The mixture A₃B₂C₂ in a one-dimensional trap, with Gaussian forces

Three bosons A of mass 6, two bosons B of mass 4 and two bosons C of mass 3 move in ℝ, each with p²/2m + ½mx² (ħ = ω = 1). A pair at distance r has V = 0 for AA, V = −0.5 exp(−r²) for AB, V = −2 exp(−r²) for AC, V = 0 for BB, V = exp(−r²) for BC and V = −0.5 exp(−r²) for CC. E is the ground-state energy.

Bounds, including those on the pairs' levels, are rounded outwards (lower ones down, upper ones up). The gap and percentages come from the printed numbers.

The total mass is 18 + 8 + 6 = 32. Post's identity makes H − 1/2 a sum of pair terms ½wp² + ½kr² + V, with k = mm′/32 and w = (m + m′)²/(32mm′). Bazley's projection certifies their levels.
pair | number | k | w | √(wk) | first order | level ≥
AA | 3 | 9/8 | 1/8 | 0.3750 | 0.1875 + 0 | 0.1875
AB | 6 | 3/4 | 25/192 | 0.3125 | 0.1563 − 0.4201 | −0.2740
AC | 6 | 9/16 | 9/64 | 0.28125 | 0.1406 − 1.6330 | −1.6223
BB | 1 | 1/2 | 1/8 | 0.2500 | 0.1250 + 0 | 0.1250
BC | 4 | 3/8 | 49/384 | 0.2188 | 0.1094 + 0.7947 | 0.6796
CC | 1 | 9/32 | 1/8 | 0.1875 | 0.0938 − 0.3873 | −0.3171
So E ≥ 0.5 + 3 × 0.1875 − 6 × 0.2740 − 6 × 1.6223 + 0.1250 + 4 × 0.6796 − 0.3171 = −7.7890.

The internal kinetic energy of A₃, B₂ and C₂ can be reshared, since any normalized mix of pᵢ − P/N, pⱼ − P′/N′ and two species' relative momentum is conjugate to r, with P and P′ their total momenta. A share s from N bosons of total mass M gives like pairs w = 4s/M, and n unlike pairs √w = Σ√(s(N − 1)²/Mn) + √((M + M′)²/32MM′n). A gives 0.26 (was 9/16) to AA, 0.22 (was 1/4) to AB and 0.52 (was 3/16) to AC; B gives 0.64 (was 9/16) to AB, 0.15 (was 1/4) to BB and 0.21 (was 3/16) to BC; C gives 0.76 (was 9/16) to AC, 0.1 (was 1/4) to BC and 0.14 (was 3/16) to CC (0.70 s to optimize).
pair | w, rounded down | √(wk) | first order | level ≥
AA | 0.26 × 2/9 ≥ 0.057777 | 0.2549 | 0.1275 + 0 | 0.1274
AB | [√(0.22 × 1/27) + √(0.64 × 1/48) + √(169/6912)]² ≥ 0.13111 | 0.3136 | 0.1568 − 0.4199 | −0.2732
AC | [√(0.52 × 1/27) + √(0.76 × 1/36) + √(1/36)]² ≥ 0.20316 | 0.3380 | 0.1690 − 1.5807 | −1.5514
BB | 0.15 × 1/2 ≥ 0.075000 | 0.1936 | 0.0968 + 0 | 0.0968
BC | [√(0.21 × 1/32) + √(0.1 × 1/24) + √(49/1536)]² ≥ 0.10508 | 0.1985 | 0.0993 + 0.8086 | 0.6663
CC | 0.14 × 2/3 ≥ 0.093333 | 0.1620 | 0.0810 − 0.3983 | −0.3401
Now E ≥ 0.5 + 3 × 0.1274 − 6 × 0.2732 − 6 × 1.5514 + 0.0968 + 4 × 0.6663 − 0.3401 = −7.6435.

From above take exp(−½Σar²), with a = 1.3 for AA, 0.91 for AB, 1.5 for AC, 0.56 for BB, −0.0099 for BC and 0.6 for CC. A pair has ⟨r²⟩ = (1/2)R and ⟨exp(−r²)⟩ = (1 + R)^(−1/2), where R is its resistance in a network of conductances a. Modes within A have stiffness 3 × 1.3 + 2 × 0.91 + 2 × 1.5 = 8.72, within B have stiffness 3 × 0.91 + 2 × 0.56 − 2 × 0.0099 = 3.8302 and within C have stiffness 3 × 1.5 − 2 × 0.0099 + 2 × 0.6 = 5.6802. Energies are rounded up.
pair | R | (1/4)a(1/m + 1/m′) | (1/4)kR | ⟨V⟩ | all such pairs
AA | 2/8.72 ≈ 0.2294 | 0.1084 | 0.0646 | 0 | 0.5190
AB | (2/3)/8.72 + (1/2)/3.8302 + 1/5.420 ≈ 0.3915 | 0.0948 | 0.0735 | −0.4238 | −1.5330
AC | (2/3)/8.72 + (1/2)/5.6802 + 1/8.960 ≈ 0.2761 | 0.1875 | 0.0389 | −1.7704 | −9.2640
BB | 2/3.8302 ≈ 0.5222 | 0.0700 | 0.0653 | 0 | 0.1353
BC | (1/2)/3.8302 + (1/2)/5.6802 + 1/3.359 ≈ 0.5163 | −0.0014 | 0.0485 | 0.8121 | 3.4368
CC | 2/5.6802 ≈ 0.3521 | 0.1000 | 0.0248 | −0.4299 | −0.3051
With the centre of mass, E ≤ −6.5110.

So −7.6435 ≤ E ≤ −6.5110. The gap 1.1325 is 6.7% of the trial state's Σ|⟨V⟩| = 16.8, and resharing closed 11% of Post's. Gaussians of the unrounded widths overshoot the reshared levels by totals of 0.0005 for AA, 0.0398 for AB, 0.0232 for AC, 0.0044 for BB, 0.9807 for BC and 0.0013 for CC, leaving 0.0826 for the trial state's extra kinetic energy and rounding. Attraction wins, as E is below the free 3.5. Without the trap this state has internal energy −8.163 or less, so some of the atoms bind by themselves.

Changing only AB gives:
V for AB | A's share to AB | Post | reshared | upper
0.5 exp(−r²) | 0.043 | −2.790 | −2.565 | −1.701
−0.25 exp(−r²) | 0.17 | −6.485 | −6.336 | −5.254
−exp(−r²) | 0.3 | −10.452 | −10.296 | −9.096